Combining N-representability conditions on a budget: the valence electrons of BC⁺ at 2.95 Å

BC⁺, with its nuclei 2.95 Å apart along z. We keep 6 electrons in 8 localized ROHF/cc-pVDZ orbitals of the triplet, and freeze the other 4. Filled in the mean field: 1 = s(C), 2 = s(B). Half filled: 3 = px(C), 4 = py(C). Empty: 5 = pz(B), 6 = px(B), 7 = py(B), 8 = pz(C).

H = Σ h_pq E_pq + ½ Σ (pq|rs)(E_pq E_rs − δ_qr E_ps), where E_pq = a_p†a_q + b_p†b_q, and a and b annihilate up and down electrons. Our bounds are for this finite model, defined by these rounded integrals, with h_pq = h_qp, (pq|rs) = (qp|rs) = (rs|pq) and all others zero. Repulsion integrals under 3 were replaced by their mean field. All energies are in millihartree.
h11 = −2818, h22 = −2094, h33 = −2445, h44 = −2445, h55 = −1870, h66 = −1815, h77 = −1815, h88 = −2506, h12 = −20, h15 = 64, h18 = 68, h25 = −133, h28 = 32, h36 = 51, h47 = 51, h58 = 13
(11|11) = 572, (11|22) = 183, (11|33) = 553, (11|44) = 553, (11|55) = 195, (11|66) = 180, (11|77) = 180, (11|88) = 571, (22|22) = 499, (22|33) = 177, (22|44) = 177, (22|55) = 475, (22|66) = 470, (22|77) = 470, (22|88) = 184, (33|33) = 577, (33|44) = 519, (33|55) = 187, (33|66) = 175, (33|77) = 174, (33|88) = 536, (44|44) = 577, (44|55) = 187, (44|66) = 174, (44|77) = 175, (44|88) = 536, (55|55) = 487, (55|66) = 433, (55|77) = 433, (55|88) = 195, (66|66) = 478, (66|77) = 429, (66|88) = 179, (77|77) = 478, (77|88) = 179, (88|88) = 619
(13|13) = 114, (14|14) = 114, (15|15) = 5, (18|18) = 118, (25|25) = 100, (26|26) = 98, (27|27) = 98, (34|34) = 29, (36|36) = 4, (38|38) = 30, (47|47) = 4, (48|48) = 30, (56|56) = 25, (57|57) = 25, (67|67) = 25
(11|12) = 3, (11|15) = −35, (11|18) = −10, (11|25) = 34, (11|28) = −14, (11|36) = −32, (11|47) = −32, (11|58) = 7, (22|12) = −3, (22|15) = 18, (22|18) = −29, (22|25) = 3, (22|28) = 17, (22|36) = 19, (22|47) = 19, (22|58) = 6, (33|15) = −35, (33|25) = 31, (33|28) = −13, (33|36) = −35, (33|47) = −30, (33|58) = 6, (44|15) = −35, (44|25) = 31, (44|28) = −13, (44|36) = −30, (44|47) = −35, (44|58) = 6, (55|15) = 18, (55|18) = −32, (55|28) = 14, (55|36) = 16, (55|47) = 16, (55|58) = 6, (66|12) = −3, (66|15) = 15, (66|18) = −26, (66|28) = 16, (66|36) = 19, (66|47) = 16, (66|58) = 6, (77|12) = −3, (77|15) = 15, (77|18) = −26, (77|28) = 16, (77|36) = 16, (77|47) = 19, (77|58) = 6, (88|12) = 3, (88|15) = −34, (88|18) = 9, (88|25) = 35, (88|28) = −16, (88|36) = −31, (88|47) = −31, (88|58) = 7
(12|18) = −5, (12|25) = 7, (13|16) = −9, (13|26) = 6, (13|35) = −10, (13|56) = 4, (14|17) = −9, (14|27) = 6, (14|45) = −10, (14|57) = 4, (15|36) = 4, (15|47) = 4, (18|25) = −10, (18|36) = −3, (18|47) = −3, (18|58) = −7, (23|26) = 6, (24|27) = 6, (26|68) = 6, (27|78) = 6, (36|47) = 4

What is the best lower bound on the energy E of the lowest triplet that we can find, if the conditions that we add to P, Q and G may cost 6000 in all? The variational 2-RDM (two-electron reduced density matrix) lower bound, or bootstrap, is a semidefinite program. Its unknowns are the one- and two-body moments (expectation values), and it minimizes ⟨H⟩ under conditions that the true state meets. The moments that it finds, the minimizer, need not be those of any state. They can be taken real, and averaged over spin rotations and the changes of orbitals' signs that leave H unchanged. For an open shell, averaging over rotations makes the program smaller but the bound weaker. We start with the sum rules ⟨N⟩ = 6, ⟨E_pq N⟩ = 6⟨E_pq⟩ and ⟨S²⟩ = 2, and with ⟨O†O⟩ ≥ 0 for every O that removes two electrons (the P condition), adds two (Q) or moves one (G).

For orbital 1, say, n1 = E11, m1 = 2 − n1, q1 = n1 − 1, S1 is its spin, and z1, s1 and d1 project on zero, single and double occupation. A configuration lists the number of electrons in each orbital. The upper bound comes from a trial state, here an equal mixture of the two degenerate lowest triplet eigenvectors, at −9807.771. Its main configurations, with their weights rounded down, are 22100001 41.6%, 22010001 41.6%, 22101000 3.3%, 22011000 3.3%, 20010201 1.1%, 20100021 1.1%. Numbers are computed in floating point unless they are called proved. Proved bounds are rounded outwards. Unproved energies and gains can be off by 1 in their last digit, as we round them so that they add up. Working uses the printed numbers, an expectation value given without working uses the unrounded moments, and a 0 may be a small number rounded.

P, Q and G give −9852.225, which leaves a gap of 44.454. We show a few of the moments, rounded, in units of 10⁻³. We mostly pick ones that differ a lot from the trial state's, or that a test below depends on.
moment | meaning | trial state | minimizer
s8 | pz(C) singly occupied | 924 | 772
z1 | s(C) empty | 22 | 80
m2n5 | holes in s(B) times electrons in pz(B) | 100 | 215
m2n6 | holes in s(B) times electrons in px(B) | 102 | 153
S1·S8 | spin correlation of s(C) and pz(C) | 0 | 35
S5·S8 | spin correlation of pz(B) and pz(C) | 0 | −86
E81² | a pair from s(C) to pz(C) | −17 | −136
Against the trial state, the minimizer changes the terms of H that move no electrons by +23.81. Among the others, it saves most on moving a pair from s(C) to pz(C) (−14.02), then a pair from s(C) to px(C) (−11.06), then a pair from s(C) to py(C) (−11.06).

Erdahl's T1 condition is ⟨O†O + OO†⟩ ≥ 0 for any sum O of products of three annihilators. The three-body terms cancel. T2 is like T1, but for products of a creator followed by two annihilators. The negative eigenvalues of the whole T1 matrix, over spin orbitals, add up to −748 in those units, with most weight on products of the orbitals 258 (15%), 288 (11%), 134 (7%) and 138 (5%). Those of T2 add up to −3624, led by 2†28 (4%), 1†18 (3%), 2†25 (3%) and 1†15 (3%).

To find the numbered tests, we scan thousands of simple inequalities at the minimizer, and pick a few that it breaks, favouring short ones with a large estimated gain.

(1) An odd number of electrons in pz(C) leaves a net spin. With Y = q8 and T = 2 S1 − S8, Y + 2Tz is odd, so its square is at least 1, and averaging over rotations gives 3Y² + 4T² ≥ 3.
⟨Y²⟩ = ⟨1 − s8⟩ = 1000 − 772 = 228
⟨T²⟩ = ⟨3 s1 + ¾ s8 − 4 S1·S8⟩ = 3(9) + ¾(772) − 4(35) = 466
⟨3Y² + 4T² − 3⟩ = 3(228) + 4(466) − 3000 = −452, which is impossible. The trial state gives 31.

(2) X = n5 + n6 + n7 − m2, the electrons in s(B), pz(B), px(B) and py(B) less 2, takes integer values, so X² ≥ X.
⟨X⟩ = ⟨n5 + n6 + n7 − m2⟩ = 264 + 100 + 100 − 207 = 257
⟨X²⟩ = ⟨m2 + n5 + n6 + n7 + 2 z2 + 2 d5 + 2 d6 + 2 d7 − 2 m2n5 − 2 m2n6 − 2 m2n7 + 2 n5n6 + 2 n5n7 + 2 n6n7⟩ = 207 + 264 + 100 + 100 + 2(99) + 2(37) + 2(37) + 2(37) − 2(215) − 2(153) − 2(153) + 2(20) + 2(20) + 2(9) = 147
⟨½X(X − 1)⟩ = ½(147) − ½(257) = −55, which is impossible. The trial state gives 0.9.

(3) W = S1·S7 − 3 S1·S8 vanishes unless s(C) has an unpaired electron. If only orbital 7 has one too, W ≥ −¾, and if only 8 has, W ≥ −¾. If both have, W is −½ in the quartet and ½ ± ½√13 in the doublets. So, rounding down, W ≥ −(11/8) s1.
⟨(11/8) s1 + S1·S7 − 3 S1·S8⟩ = (11/8)(9) + (−1) − 3(35) ≈ −94, which is impossible. The trial state gives 3.2.

(4) The spin of px(C) can couple to s(C) only while that holds one electron, and S1·S3 is −¾ in a singlet and ¼ in a triplet. So S1·S3 ≤ ¼ s1.
⟨¼ s1 − S1·S3⟩ = ¼(9) − 29 = −26.75, which is impossible. The trial state gives 0.5.

T2′ extends T2 by letting each of its two squares add its own single annihilators, on any of the same orbitals, to O. Braces limit O to some orbitals. Three sets in braces give the orbitals for each of O's three factors. We can ask that a few orbitals have a positive reduced density matrix, with only the electron numbers and spins that the other orbitals can complete. Its higher moments are new unknowns, shared with any other condition on those orbitals.
A condition's cost is its number of Lagrange multipliers: one for an equation or inequality, and r(r + 1)/2 for each spin block with r rows, which makes 6304 for P, Q and G. Its least eigenvalue is that of its matrix at the current minimizer, in the moments' units, with a row for each distinct product of operators. Its gain is the rise in the bound when we add it and solve again. A density matrix has a row for each allowed state. Higher moments are chosen to make the least eigenvalue as large as possible, even where kept conditions share them.
These are the candidates, each tried on its own. Some come from the tests. The others are of types drawn at random, with any orbitals picked from many choices for a large estimated gain, at this minimizer or at the one with another candidate added.
condition | cost | least eigenvalue | gain
(a) (2) alone | 1 | – | 9.140
(b) (1) alone | 1 | – | 3.351
(c) T2 on {1,3,8} | 423 | −46 | 7.016
(d) T2′ on {1,2,5}†{1}{4,5,7,8} | 744 | −48 | 9.131
(e) density matrix of {1,3,6,8} | 879 | −1.1 | 9.372
(f) density matrix of {1,2,3,5} | 879 | −0.96 | 6.420
(g) T1 on {1,3,4,5,7,8} | 2695 | −25 | 5.065
(h) T1 on {1,3,4,5,6,8} | 2695 | −25 | 5.065

Do the gains add? We try some pairs.
conditions | cost | sum of their gains | gain together
(a) and (b) | 2 | 12.491 | 12.222
(a) and (c) | 424 | 16.156 | 16.263
(a) and (e) | 880 | 18.512 | 18.644
(a) and (f) | 880 | 15.560 | 16.094
(a) and (g) | 2696 | 14.205 | 14.459
(b) and (e) | 880 | 12.723 | 9.372
(b) and (g) | 2696 | 8.416 | 7.408
(c) and (g) | 3118 | 12.081 | 10.451
(d) and (e) | 1623 | 18.503 | 13.521
(d) and (f) | 1623 | 15.551 | 14.612
(d) and (g) | 3439 | 14.196 | 12.249
(g) and (h) | 5390 | 10.130 | 5.647
Of these pairs, (d) and (e) overlap most, by 4.982. (a) and (f) help each other most, by 0.534.

These are all the combinations that fit the budget and leave no room for another candidate.
conditions | cost | sum of their gains | gain together
(a), (b), (c), (d), (e), (f) and (g) | 5622 | 49.495 | 25.931
(a), (b), (c), (d), (e), (f) and (h) | 5622 | 49.495 | 25.855
(a), (b), (c), (g) and (h) | 5815 | 29.637 | 20.316
We keep (a), (b), (c), (d), (e), (f) and (g). Adding up the separate gains would have left it tied with a worse combination.

The gap is now 18.523. What is still wrong with the minimizer?
moment | meaning | trial state | minimizer
n5 | electrons in pz(B) | 122 | 183
s8 | pz(C) singly occupied | 924 | 868
m2n5 | holes in s(B) times electrons in pz(B) | 100 | 150
S4·S6 | spin correlation of py(C) and px(B) | 0 | 17
E63 | an electron from px(C) to px(B) | 8 | 44
Against the trial state, the minimizer changes the terms of H that move no electrons by +30.26. Among the others, it saves most on moving an electron from px(C) to px(B) (−6.76), then an electron from py(C) to py(B) (−6.35), then an electron from s(C) to pz(B) (−5.46).

The negative eigenvalues of T1 add up to −191, led by 225 (11%), 125 (9%), 226 (8%) and 227 (8%). Those of T2 add up to −2662, led by 2†28 (3%), 5†58 (3%), 2†25 (2%) and 5†26 (2%).

(5) An odd number of electrons in s(B), pz(B), px(B) and py(B) leaves a net spin. With Y = m2 − n5 − n6 − n7 + 1 and T = S2 + S5 − S6 − S7, Y + 2Tz is odd, so 3Y² + 4T² ≥ 3.
⟨Y²⟩ = ⟨1 + 3 m2 − n5 − n6 − n7 + 2 z2 + 2 d5 + 2 d6 + 2 d7 − 2 m2n5 − 2 m2n6 − 2 m2n7 + 2 n5n6 + 2 n5n7 + 2 n6n7⟩ = 1000 + 3(182) − 183 − 89 − 82 + 2(88) + 2(35) + 2(36) + 2(36) − 2(150) − 2(151) − 2(145) + 2(32) + 2(27) + 2(10) = 828
⟨T²⟩ = ⟨¾ s2 + ¾ s5 + ¾ s6 + ¾ s7 + 2 S2·S5 − 2 S2·S6 − 2 S2·S7 − 2 S5·S6 − 2 S5·S7 + 2 S6·S7⟩ = ¾(6) + ¾(112) + ¾(17) + ¾(10) + 2(0) − 2(2) − 2(1) − 2(2) − 2(3) + 2(1) ≈ 95
⟨3Y² + 4T² − 3⟩ = 3(828) + 4(95) − 3000 = −136, which is impossible. The trial state gives 23.8.

(6) The spin of py(C) can couple to px(B) only while that holds one electron. So S4·S6 ≤ ¼ s6.
⟨¼ s6 − S4·S6⟩ = ¼(17) − 17 = −12.75, which is impossible. The trial state gives 0.2.

Leaving out each addition in turn would lose 9.095, 0.000, 0.000, 1.642, 1.120, 1.872 and 0.812. So T2 on {1,3,8}, for one, could now be dropped. For comparison, P, Q and G would leave 36.976 with all of T1 at a cost of 15792, or 12.891 with all of T2′ at a cost of 164856.

For the member of the multiplet with Sz = S, which S₊ annihilates, instead of the average over rotations, P, Q and G alone would cost 18200 and leave an energy gap of 21.162.

For the conditions that we kept, the Lagrange multipliers write H as a constant plus terms with nonnegative expectation values (a sum-of-squares certificate, too long to print). Rounding them and the trial state, checking in exact arithmetic and rounding the result outwards proves −9826.294 ≤ E ≤ −9807.770.
Evaluating the certificate in the trial state shows where the remaining gap is, rounded so as to add up: 3.106 in P, 2.017 in Q, 10.722 in G, 0.282 in (2), 0.632 in T2′ on {1,2,5}†{1}{4,5,7,8}, 0.289 in the density matrix of {1,3,6,8}, 1.003 in the density matrix of {1,2,3,5} and 0.472 in T1 on {1,3,4,5,7,8}. The other conditions have under 0.001 each.